Weighted clusters for the spin-1/2 Heisenberg model on the bond-decorated quartz net

Spins 1/2 sit on the infinite quartz net with an extra site on every bond. Its 3D cell has nine sites (A1 to A3, B1 to B6), and B6(0,0,1) is B6 shifted by (0,0,1) cells. Each cell's twelve bonds are equivalent, with J = 1: A1–B1, A1–B2, A1–B3, A1–B6(0,0,1), A2–B1, A2–B3(1,1,0), A2–B4, A2–B5(1,0,0), A3–B2(0,1,−1), A3–B4, A3–B5, A3–B6.
H = Σ J Sᵢ·Sⱼ counts each bond once, with ħ = 1. Bound the ground-state energy per site, e.

Bounds are rounded outwards (lower ones down, upper ones up), and a tiny safety margin can shift even round values. Unless stated otherwise, gaps and percentages come from the printed numbers.

Let c be the mean of ⟨S·S⟩ over the bonds. Then e = (4/3)c. Adding angular momenta shows 4c ≥ −3/2 on a four-arm star (A1, B1, B2, B3, B6(0,0,1)). Multiplying by 1/3 gives e ≥ −0.5000.

Any state bounds e from above. These repeat a unit along the given cell vectors, perhaps with commuting or disjoint gates on top, so that interval arithmetic can evaluate them on the infinite lattice.
optimized unit | repeated by | e ≤
nine unentangled spins | (1,0,0) (0,1,0) (0,0,1) | −0.3333
nine spins with 12 commuting gates exp(−iθSᶻSᶻ), one a bond, in local axes | (1,0,0) (0,1,0) (0,0,1) | −0.4619
one 15-site and one 12-site cluster | (1,1,−1) (1,0,1) (0,1,1) | −0.4360
one 16-site and one 11-site cluster joined by six 4-site gates | (1,3,0) (1,0,0) (0,0,1) | −0.4730

For Anderson's cluster bound, spread one cell's total coupling, 12 for c, over the matching terms in a cluster, to make an operator W. Averaged over its symmetry copies, ⟨W⟩ = 9e in the ground state, so e ≥ λ/9 for its lowest eigenvalue λ. The weights can be tuned, and other terms added with weights that cancel over equivalent places, since neither changes that average. These are six of 49 clusters tried with tuned weights, each the best trade-off of bound and simplicity in its size range, except V, picked as a weaker contrast:
I, A1 with its four neighbours: A1, B1, B2, B3, B6(0,0,1)
II, a bond with its four neighbours and two further sites: A1, B1, B6(0,0,1), B3, B2, A2, B4, B5(1,0,0)
III, B1 with its two neighbours and eight further sites: B1, A1, A2, B4, B6(0,0,1), B3, B3(1,1,0), B2, B5(1,0,0), A3, A3(0,0,1)
IV, B1 with its two neighbours and ten further sites: B1, A1, A2, B4, B6(0,0,1), B3, B3(1,1,0), B2, B5(1,0,0), A1(1,1,0), A2(−1,−1,0), A3(1,0,0), A3(0,−1,1)
V, A1 with its four neighbours and eight further sites: A1, B1, B2, B3, B6(0,0,1), A2, A3(0,0,1), A2(−1,−1,0), A3(0,−1,1), B2(0,1,0), B1(−1,−1,0), B3(1,1,0), B6(0,−1,1)
VI, a dodecagon with four of its twelve neighbours: A1, B1, A2, B4, A3, B5, A2(−1,0,0), B3(0,1,0), A1(0,1,0), B2(0,1,0), A3(0,0,1), B6(0,0,1), B6, B4(0,0,1), B5(0,0,1), B2(0,1,−1)

The table has certified lower bounds on e, with the number of free weights in brackets. The gap is from a row's best bound to the best trial state's energy, relative to that energy's magnitude, 0.4730.
cluster | sites | bonds | equal weights | tuned weights | added pair terms | added four-site terms | gap | seconds
I | 5 | 4 | −0.5001 | none free | none free | none free | 5.7% | <0.1
II | 8 | 7 | −0.5163 | −0.4985 (6) | −0.4922 (15) | −0.4918 (72) | 4.0% | 0.3
III | 11 | 10 | −0.5534 | −0.4923 (4) | −0.4829 (11) | −0.4823 (62) | 2.0% | 6
IV | 13 | 12 | −0.5941 | −0.4920 (5) | −0.4808 (16) | not run | 1.6% | 3
V | 13 | 12 | −0.5834 | −0.4977 (2) | −0.4868 (4) | not run | 2.9% | 1
VI | 16 | 16 | −0.5428 | −0.4991 (3) | −0.4869 (10) | not run | 2.9% | 25
On IV, tuned weights close 84% of the gap from −0.5941 and added pair terms 9.2%. The 13 sites of IV beat the 16 of VI by 0.0061.

Number the sites of III from 1 to 11. Each row's terms share its weight evenly.
for | terms | equal weight | mean in a ground state of that W | tuned weight
c | 1–2, 1–3 | 2.4 | −0.335 | 3.7
c | 2–5, 3–4 | 2.4 | −0.207 | 2.8
c | 2–6, 3–7 | 2.4 | −0.420 | 2.7
c | 2–8, 3–9 | 2.4 | −0.420 | 2.7
c | 4–10, 5–11 | 2.4 | −0.693 | 0.1
Equal weights let c be −0.693 on 4–10 but −0.207 on the equivalent 2–5. Tuning gives these two terms the weights 0.050 and 1.4, and both means become −0.369 in a mixture of the tuned W's lowest states. For total Sᶻ = 1/2, 3/2, 5/2, 7/2, 9/2, W's lowest levels are −4.4303, −4.4303, −4.4062, −4.3739, −1.1322, and no other sector goes below the least of them. With these rounded weights, interval Cholesky factorization proves W ≥ −4.4304, so e ≥ −0.4923.

That optimum still tells apart operators that the lattice makes equivalent. Added terms equalize the sets (a), (b) and (c) in turn, each the best of up to four tried, using three of the seven further free weights.
set | added terms | mean just before its turn | weight
(a) | S·S on 2–3 | 0.155 | −0.54
(a) | S·S on 2–11, 3–10 | 0.225 | 0.54
(b) | S·S on 1–4, 1–5 | 0.221 | −1.33
(b) | S·S on 6–8, 7–9 | 0.250 | 1.33
(c) | S·S on 1–10, 1–11 | −0.223 | −0.29
(c) | S·S on 2–4, 3–5 | −0.189 | 0.29
The five earlier weights are now 3.16, 2.86, 2.7, 2.69, 0.59. With this rounding, W ≥ −4.3658, so e ≥ −0.4851, a gain of 0.0072. With unrounded weights, the three steps bring 45%, 48% and 7% of the gain. The table's −0.4829 comes from a separate certificate, with all eleven free weights tuned to seven decimals.

The best lower bound is the table's entry for IV with added pair terms, whose certificate isn't printed. So −0.4808 ≤ e ≤ −0.4730, which is 0.1397 to 0.1475 below the unentangled state's −0.3333. Quantum Monte Carlo on 1296 sites at temperature 1/40 gives an uncertified −0.4751 ± 0.0001, 73% of the way from the lower bound to the upper.